Classical Heisenberg spins on the ABC-stacked kagome lattice, with J₁, J₂ and J₃′

The infinite ABC-stacked kagome lattice has sites (3,0,0), (1,1,0), (0,1,1), repeated with periods (2,0,1), (0,2,−1) and (−2,2,1), with metric R² = x² + xy + y² + 4z². Each site has a classical unit vector S in three dimensions, and H = Σ J Sᵢ·Sⱼ, counting each pair once, with couplings labelled by symmetry class.

class | R² | example | pairs per site
1 | 3 | (3,0,0) to (1,1,0) | 2
2 | 5 | (1,1,0) to (0,1,1) | 2
3′ | 8 | (0,3,0) to (0,1,1) | 1

Bound the ground-state energy per site, E₀, for (J₁, J₂, J₃′) = (3, 1, −1), (8, −2, −3), (−10, 2, −3) and (10, 5, 3).

The Luttinger–Tisza method relaxes |S| = 1 on every site to ⟨|S|²⟩ = 1 on average. The energy is then a quadratic form in Fourier modes, so E₀ ≥ min λ(k), where λ is the lowest eigenvalue of Λ = ½ Σ J e^(ik·r), summed over the separations r from one sublattice to another. Here k·r = ux + vy + wz, and the sublattices are those of (1,1,0), (0,1,1) and (3,0,0). The nonzero upper entries are
Λ₁₁ = J₃′ cos(2u−2v−w)
Λ₁₂ = J₁ cos(u−2v) + J₂ cos(u−w)
Λ₁₃ = J₁ cos(2u−v) + J₂ cos(v+w)
Λ₂₂ = J₃′ cos(2v−w)
Λ₂₃ = J₁ cos(u+v) + J₂ cos(u−v+w)
Λ₃₃ = J₃′ cos(2u+w)

Symmetric points of the zone, with some exact eigenvalues, are:
k₁ = (0°, 0°, 0°): J₃′ − J₁ − J₂ (×2), 2J₁ + 2J₂ + J₃′
k₂ = (−30°, 30°, 60°): −J₃′, J₃′ − J₁ − J₂, J₁ + J₂ + J₃′
k₃ = (30°, −30°, 120°): J₁ − J₂ − J₃′, J₂ − J₁ − J₃′, J₃′
k₄ = (0°, 0°, 180°): 2J₁ − 2J₂ − J₃′, J₂ − J₁ − J₃′ (×2)

For (3, 1, −1), in terms of each class's mean C = ⟨Sᵢ·Sⱼ⟩, the energy per site is E = 6C₁ + 2C₂ − C₃′ ≥ −9. A squared sum of the spins a, b, c, … of a cluster is never negative, and averaging it over the cluster's symmetry images constrains these means. Brackets give the classes of its pairs.
On the equilateral triangle a (2,−1,0), b (3,0,0), c (1,1,0) [all pairs in class 1], ⟨|a + b + c|²⟩ = 3 + 6C₁, so L₁ = 1 + 2C₁ ≥ 0.
On the triangle a (1,1,0), b (0,1,1), c (1,2,1) [bc in class 1; ab, ac in 2], L₂ = ⟨|a + b + c|²⟩ = 3 + 2C₁ + 4C₂ ≥ 0. So E + 5 = (5/2)L₁ + (1/2)L₂ + (1 − C₃′) ≥ 0.
In floating point, λ = −5, −5, −1, −1 at the symmetric points. The least found is −5, at k₁ and k₂.
Coplanar spins at azimuth k·r + φ on the site at r (one φ for each sublattice), with k = (0°, 0°, 0°), φ = (0°, −120°, 120°), all at polar angle 90° (as whenever none is given), have C = (−1/2, −1/2, 1) and E = −5. So E₀ = −5. Relative to the size of the upper bound, the gaps were 80% (bonds) and 0 (squares). The lower bound used only ⟨|S|²⟩ = 1, so it holds for every mode. The uniform mode has eigenvalue 7, so at magnetization M, E ≥ −5 + 12M², and a field h ≥ 24, which adds −hM, saturates the spins.

For (8, −2, −3), E = 16C₁ − 4C₂ − 3C₃′ ≥ −23.
On the tetrahedron a (1,1,0), b (−1,2,0), c (0,3,0), d (0,1,1) [ab, ac, bc in 1; ad, bd in 2; cd in 3′], ⟨|2a + 2b + 3c − d|²⟩ = 18 + 32C₁ − 8C₂ − 6C₃′, so L₃ = 9 + 16C₁ − 4C₂ − 3C₃′ ≥ 0. So E + 9 = L₃ ≥ 0.
Here λ = −9, −9, −7, −7 at the symmetric points. The least found is −9, at k₁ and k₂.
Coplanar spins with k = (0°, 0°, 0°), φ = (0°, −120°, 120°) have C = (−1/2, −1/2, 1) and E = −9. So E₀ = −9. The gaps were 156% (bonds) and 0 (squares).

For (−10, 2, −3), E = −20C₁ + 4C₂ − 3C₃′ ≥ −27.
On the rectangle a (−1,0,1), b (0,1,1), c (0,−1,2), d (1,0,2) [ab, cd in 1; ac, bd in 2; ad, bc in 3′], ⟨|b + d − a − c|²⟩ = 4 − 4C₁ + 4C₂ − 4C₃′, so L₄ = 1 − C₁ + C₂ − C₃′ ≥ 0. So E + 21 = 3L₄ + 17(1 − C₁) + (1 + C₂) ≥ 0.
Here λ = −19, −11, −9, −21 at the symmetric points. The least found is −21, at k₄.
Collinear spins with k = (0°, 0°, 180°), φ = (0°, 0°, 0°) have C = (1, −1, −1) and E = −21. So E₀ = −21. The gaps were 29% (bonds) and 0 (squares).

For (10, 5, 3), E = 20C₁ + 10C₂ + 3C₃′ ≥ −33.
On a (1,1,0), b (−1,2,0), c (0,3,0), d (0,1,1), e (1,2,1) [ab, ac, bc, de in 1; ad, ae, bd, ce in 2; be, cd in 3′], ⟨|2a + b + c + d + e|²⟩ = 8 + 12C₁ + 12C₂ + 4C₃′, so L₅ = 2 + 3C₁ + 3C₂ + C₃′ ≥ 0. So E + 12 = 5L₁ + (10/3)L₅ + (1/3)(1 − C₃′) ≥ 0.
Here λ = −12, −12, −8, −8 at the symmetric points. The least found is −12, at k₁ and k₂.
Coplanar spins with k = (0°, 0°, 0°), φ = (0°, 120°, −120°) have C = (−1/2, −1/2, 1) and E = −12. So E₀ = −12. The gaps were 175% (bonds) and 0 (squares).